Three electrons in a triple well, in one dimension

Three electrons (ħ = m = 1) move in the continuum on the whole line, in the potential v(x) = −4/cosh²((x + 2.5)/0.75) − 4/cosh²(x/0.75) − 4/cosh²((x − 2.5)/0.75). They have the softened Coulomb repulsion w(r) = 0.5/√(r² + 1). E is the lowest doublet, and E′ the lowest quartet.

Bounds, including those on v, orbital energies and Onsager's cost, are rounded outwards (lower ones down, upper ones up). Tabulated gaps and the percentage recovered come from the printed numbers.

Cutting the line at ±6 with Neumann conditions can only lower E, and v ≥ −0.002 outside. With one, two or three electrons out there, their repulsion dropped and the rest bounded as below, the energy is at least −5.119 − 0.002 = −5.121, −2.678 − 2 × 0.002 = −2.682 or −3 × 0.002 = −0.006. So a lower bound for |x| < 6 holds on the whole line, up to −5.121.

Inside the cuts, orbitals 1 to 5 have energies of at least −2.678, −2.559, −2.465, −0.790, −0.413. Dropping w gives E ≥ −2 × 2.678 − 2.559 = −7.915.

Onsager: w is positive definite, so the three electrons with countercharges 1, 0.9 and 1 at −2.5, 0 and 2.5 have energy ≥ 0, self-terms included. In place of their repulsion, v gains w(|x + 2.5|) + 0.9w(|x|) + w(|x − 2.5|), at a cost of ½(3 + 1² + 0.9² + 1²)w(0) + 1.8w(2.5) + w(5) ≤ 1.885. The new levels inside the cuts give E ≥ −2 × 1.913 − 1.828 − 1.885 = −7.539, recovering 62% of w's effect (about 0.606).

A preliminary trial state gives E ≤ −7.3. Bazley's inequality w ≥ P[P(w + c)⁻¹P]⁻¹P − c holds for any projection P and shift c > 0. If P keeps the orbital products with energy under the cutoff −7.3 + 3c, all others stay at or above −7.3, and a finite matrix gives the bound. Projected singly, the pairs in the orbitals (1,1,2), even or odd under exchange, would trade means for harmonic means:
pair | number | ⟨w⟩ | 1/⟨1/(w + 0.3)⟩ − 0.3
(1,1) even | 1 | 0.299 | 0.269
(1,2) odd | 1.5 | 0.226 − 0.067 ≈ 0.159 | 0.152
(1,2) even | 0.5 | 0.226 + 0.067 ≈ 0.293 | 0.267
First order is about −7.915 + 0.299 + 1.5 × 0.159 + 0.5 × 0.293 ≈ −7.231. The cutoff −6.4 keeps eight doublets and gives −7.316. The best trial state's main configurations in the first eight orbitals have these uncertified weights.
orbitals | energy | in that matrix's lowest state | in the best trial state
(1,1,2) | −2 × 2.678 − 2.559 = −7.915 | 0.7955 | 0.7950
(1,2,3) | −2.678 − 2.559 − 2.465 = −7.702 | 0.1676 | 0.1689
(2,3,3) | −2.559 − 2 × 2.465 = −7.489 | 0.0369 | 0.0353
(1,1,4) | −2 × 2.678 − 0.790 = −6.146 | left out | 0.0004
(1,2,5) | −2.678 − 2.559 − 0.413 = −5.650 | left out | 0.0002
all others | – | under 0.0005 | 0.0002

Rayleigh–Ritz with walls at ±6 gives upper bounds, and gaps are relative to w's effect, 0.606.
c | cutoff | Neumann states | lower | upper | gap | time
0.3 | −6.4 | 8 | −7.3151 | −7.3073 | 1.3% | 90 ms
0.7 | −5.2 | 29 | −7.3102 | −7.3088 | 0.23% | 0.10 s
1.5 | −2.8 | 118 | −7.30927 | −7.30908 | 0.031% | 0.15 s
3 | 1.7 | 503 | −7.309151 | −7.309123 | 0.0046% | 0.41 s
5 | 7.7 | 1320 | −7.309144 | −7.309126 | 0.0030% | 2.3 s
At the fixed cutoff 1.7, c = 0.15 gives −7.309219, c = 1.5 gives −7.309160, c = 3 gives −7.309151 and c = 3.3 gives only the omitted states' 1.7 − 3 × 3.3 = −8.2. Altogether −7.309144 ≤ E ≤ −7.309126. Even without w, the enclosures of the orbital energies would leave a gap of 9.2×10⁻⁶.

The same method encloses the other state.
state | bound without w (inside the cuts) | main orbitals and weight | lower | upper | minus E
lowest quartet | −7.702 | (1,2,3), over 99% | −7.206750 | −7.206730 | [0.102376, 0.102414]

Other repulsions give:
w | E | E′ − E
0.05/√(r² + 1) | [−7.84624, −7.84622] | [0.19482, 0.19486]
0.125/√(r² + 1) | [−7.74889, −7.74887] | [0.17183, 0.17187]
0.25/√(r² + 1) | [−7.59507, −7.59504] | [0.14170, 0.14176]
0.75/√(r² + 1) | [−7.03968, −7.03963] | [0.07840, 0.07849]